A sum of squares for a cluster–Ising model on a bow tie

Each site has a spin ½ with Pauli matrices X, Y, Z, and a string is a product of these. Enclose the lowest eigenvalue E₀ of
  (a) H = −X₁Z₂Z₃ − Z₁X₂Z₃ − Z₁Z₂X₃Z₄Z₅ − Z₃X₄Z₅ − Z₃Z₄X₅ − Z₁Z₂ − Z₁Z₃ − Z₂Z₃ − Z₃Z₄ − Z₃Z₅ − Z₄Z₅
  (b) H = −2X₁Z₂Z₃ − 2Z₁X₂Z₃ − 2Z₁Z₂X₃Z₄Z₅ − 2Z₃X₄Z₅ − 2Z₃Z₄X₅ + Z₁Z₂ + Z₁Z₃ + Z₂Z₃ + Z₃Z₄ + Z₃Z₅ + Z₄Z₅

Bounds are rounded outwards (lower ones down, upper ones up). Unless stated otherwise, percentages come from the rounded numbers as printed.

(a) Giving each term its own lowest eigenvalue, E₀ ≥ −11. The aim is to write the energy as a constant plus squares A†A, whose means cannot be negative. H is unchanged by the site permutations (1 4 2 5) and (1 2). Average the ground state over the group that these generate, and write ≃ between operators that then have equal means. Then H ≃ −4Z₁X₂Z₃ − Z₁Z₂X₃Z₄Z₅ − 2Z₁Z₂ − 4Z₁Z₃. In A†A, two strings with real coefficients leave a cross term only if they commute, and a relative factor i reverses that. Take
  A₁ = 10Z₃Z₄ − 6Z₁Z₄ − 4Z₂Z₄ − 2Y₄Y₅ − 4iZ₁Z₂Y₃Z₅ − 2X₁Z₂Z₄ + iZ₁Z₂X₃Z₄Y₅
    A₁†A₁ = 177 − 120Z₁Z₃ − 80Z₂Z₃ − 80Z₁Z₂X₃Z₄Z₅ − 40X₁Z₂Z₃ − 20Z₁Z₂Y₃Y₅ + 48Z₁Z₂ + 16X₁ − 16Z₁Z₂Y₃Y₄X₅ + 4Z₁Z₂X₃X₄ + 16Y₁Y₃Z₄Z₅ + 8Z₃Z₄X₅ − 4Y₁X₃Y₅ ≃ 177 − 200Z₁Z₃ − 80Z₁Z₂X₃Z₄Z₅ − 32Z₁X₂Z₃ − 4Z₁Z₂Y₃Y₄ + 48Z₁Z₂ + 16X₁ − 16Z₁Z₂Y₃Y₄X₅ + 4Z₁Z₂X₃X₄ − 4Y₁X₃Y₄
  A₂ = 8 − 4Z₃X₄Z₅ − 6Z₄Z₅ − 3X₅ − iZ₁Z₂X₃Z₄Y₅
    A₂†A₂ = 126 − 64Z₃X₄Z₅ − 96Z₄Z₅ − 48X₅ + 8Z₁Z₂Y₃Y₄X₅ + 12Z₁Z₂X₃X₅ − 6Z₁Z₂X₃Z₄Z₅ ≃ 126 − 64Z₁X₂Z₃ − 96Z₁Z₂ − 48X₁ + 8Z₁Z₂Y₃Y₄X₅ + 12Z₁Z₂X₃X₄ − 6Z₁Z₂X₃Z₄Z₅
  A₃ = 10Z₂ − 7Z₃ − 8iZ₁Y₂Z₃ − 3X₂Z₃ + iZ₁Z₂Y₃Z₄Z₅
    A₃†A₃ = 223 − 140Z₂Z₃ − 160Z₁X₂Z₃ + 42X₂ − 14Z₁Z₂X₃Z₄Z₅ − 48Z₁Z₂ − 16X₂X₃Z₄Z₅ ≃ 223 − 140Z₁Z₃ − 160Z₁X₂Z₃ + 42X₁ − 14Z₁Z₂X₃Z₄Z₅ − 48Z₁Z₂ − 16Z₁Z₂X₃X₄
Let W = A₁†A₁ + 2A₂†A₂ + 2A₃†A₃, and compare it with the energy term by term:
operator | coefficient in W | in 120H
Z₁X₂Z₃ | −32 + 2·(−64) + 2·(−160) = −480 | −480
Z₁Z₂X₃Z₄Z₅ | −80 + 2·(−6) + 2·(−14) = −120 | −120
Z₁Z₂ | 48 + 2·(−96) + 2·(−48) = −240 | −240
Z₁Z₃ | −200 + 2·(−140) = −480 | −480
Z₁Z₂Y₃Y₄ | −4 | 0
X₁ | 16 + 2·(−48) + 2·42 = 4 | 0
Z₁Z₂Y₃Y₄X₅ | −16 + 2·8 = 0 | 0
Z₁Z₂X₃X₄ | 4 + 2·12 + 2·(−16) = −4 | 0
Y₁X₃Y₄ | −4 | 0
1 | 177 + 2·126 + 2·223 = 875 | 0
So 120H ≃ W − 875 + 4Z₁Z₂Y₃Y₄ − 4X₁ + 4Z₁Z₂X₃X₄ + 4Y₁X₃Y₄. As ⟨W⟩ ≥ 0 and no string's mean exceeds 1 in size, E₀ ≥ (−875 − 4 − 4 − 4 − 4)/120 = −7.425.

For an upper bound, take these blocks side by side (unnormalized, with Z = 1 on ↑):
  7|↑↑↑⟩ + |↑↑↓⟩ + 2|↑↓↑⟩ + 2|↓↑↑⟩ − |↓↓↑⟩ on sites 1, 2 and 3, with ⟨Z₃⟩ = 57/59, ⟨Z₁Z₂⟩ = 43/59, ⟨Z₁Z₃⟩ = ⟨Z₂Z₃⟩ = 47/59, ⟨X₁Z₂Z₃⟩ = ⟨Z₁X₂Z₃⟩ = 32/59, ⟨Z₁Z₂X₃⟩ = 14/59
  7|↑↑⟩ + 2|↑↓⟩ + 2|↓↑⟩ − |↓↓⟩ on sites 4 and 5, with ⟨Z₄⟩ = ⟨Z₅⟩ = 24/29, ⟨X₄Z₅⟩ = ⟨Z₄X₅⟩ = 16/29, ⟨Z₄Z₅⟩ = 21/29
A term's mean is the product of its parts' means in the blocks. This gives ⟨H⟩ = −32/59 − 32/59 − (14/59)·(21/29) − (57/59)·(16/29) − (57/59)·(16/29) − 43/59 − 47/59 − 47/59 − (57/59)·(24/29) − (57/59)·(24/29) − 21/29 ≤ −6.9678.

Hence −7.425 ≤ E₀ ≤ −6.9678, a gap of 6.6% of the trial energy's depth below the spectrum's mean (at 0). Numerically (uncertified) E₀ ≈ −7.2301, so the upper bound has 57% of the slack. Of the unrounded lower bound's slack in the ground state, in shares rounded to add up, the squares in turn hold 34%, 2%, 5%, and the leftover terms 59%.

(b) Term by term, E₀ ≥ −16. Average as before. Then H ≃ −8Z₁X₂Z₃ − 2Z₁Z₂X₃Z₄Z₅ + 2Z₁Z₂ + 4Z₁Z₃. Take
  A₁ = 10 − 2Z₁Z₂X₃Z₄Z₅ − 8Z₃X₄Z₅ + 3Z₃Z₄ + 2Z₄Z₅
    A₁² = 181 − 40Z₁Z₂X₃Z₄Z₅ − 160Z₃X₄Z₅ + 60Z₃Z₄ + 40Z₄Z₅ + 32Z₁Z₂Y₃Y₄ − 8Z₁Z₂X₃ + 12Z₃Z₅ ≃ 181 − 40Z₁Z₂X₃Z₄Z₅ − 160Z₁X₂Z₃ + 72Z₁Z₃ + 40Z₁Z₂ + 32Z₁Z₂Y₃Y₄ − 8Z₁Z₂X₃
  A₂ = 4Z₃Z₅ + iY₄Z₅ + Z₁Z₅ + 4iZ₁Z₂X₃Y₄Z₅
    A₂†A₂ = 34 + 8Z₁Z₃ − 32Z₁Z₂Y₃Y₄ + 8Z₁Z₂X₃
Let W = A₁² + A₂†A₂:
operator | in W | in 20H
Z₁X₂Z₃ | −160 | −160
Z₁Z₂X₃Z₄Z₅ | −40 | −40
Z₁Z₂ | 40 | 40
Z₁Z₃ | 72 + 8 = 80 | 80
Z₁Z₂Y₃Y₄ | 32 − 32 = 0 | 0
Z₁Z₂X₃ | −8 + 8 = 0 | 0
1 | 181 + 34 = 215 | 0
So 20H ≃ W − 215. As ⟨W⟩ ≥ 0, E₀ ≥ −43/4 = −10.75.

For an upper bound, start from the state with Z₁X₂Z₃ = X₁Z₂Z₃ = Z₃Z₄X₅ = Z₃X₄Z₅ = Z₁Z₂X₃Z₄Z₅ = 1. With c = cos θ and s = sin θ, U = exp(iθG/2) has U†PU = cP + i·sPG if P anticommutes with G. Apply U in turn for
  G = Y₁Z₃, c₁ = 24/25, s₁ = −7/25
  G = Z₃Y₄, c₂ = 24/25, s₂ = −7/25
  G = Z₄Y₅, c₃ = 24/25, s₃ = −7/25
  G = Z₁Y₂, c₄ = 24/25, s₄ = −7/25
Only products of the fixed strings have nonzero means in the starting state, so ⟨X₁Z₂Z₃⟩ = c₁ = 24/25, ⟨Z₁X₂Z₃⟩ = c₁c₄ = 576/625, ⟨Z₁Z₂X₃Z₄Z₅⟩ = c₃c₄ = 576/625, ⟨Z₃X₄Z₅⟩ = c₂ = 24/25, ⟨Z₃Z₄X₅⟩ = c₂c₃ = 576/625, ⟨Z₁Z₂⟩ = s₁c₄ = −168/625, ⟨Z₁Z₃⟩ = ⟨Z₃Z₄⟩ = 0, ⟨Z₂Z₃⟩ = c₁s₄ = −168/625, ⟨Z₃Z₅⟩ = c₂s₃ = −168/625, ⟨Z₄Z₅⟩ = s₂c₃ = −168/625. This gives ⟨H⟩ = −2·(24/25) − 2·(576/625) − 2·(576/625) − 2·(24/25) − 2·(576/625) − 168/625 − 168/625 − 168/625 − 168/625 = −10.4448.

Hence −10.75 ≤ E₀ ≤ −10.4448, a gap of 2.9% of the trial energy's depth below the spectrum's mean (at 0). Numerically E₀ ≈ −10.5879, so the lower bound has 53% of the slack. The squares hold 57%, 43%.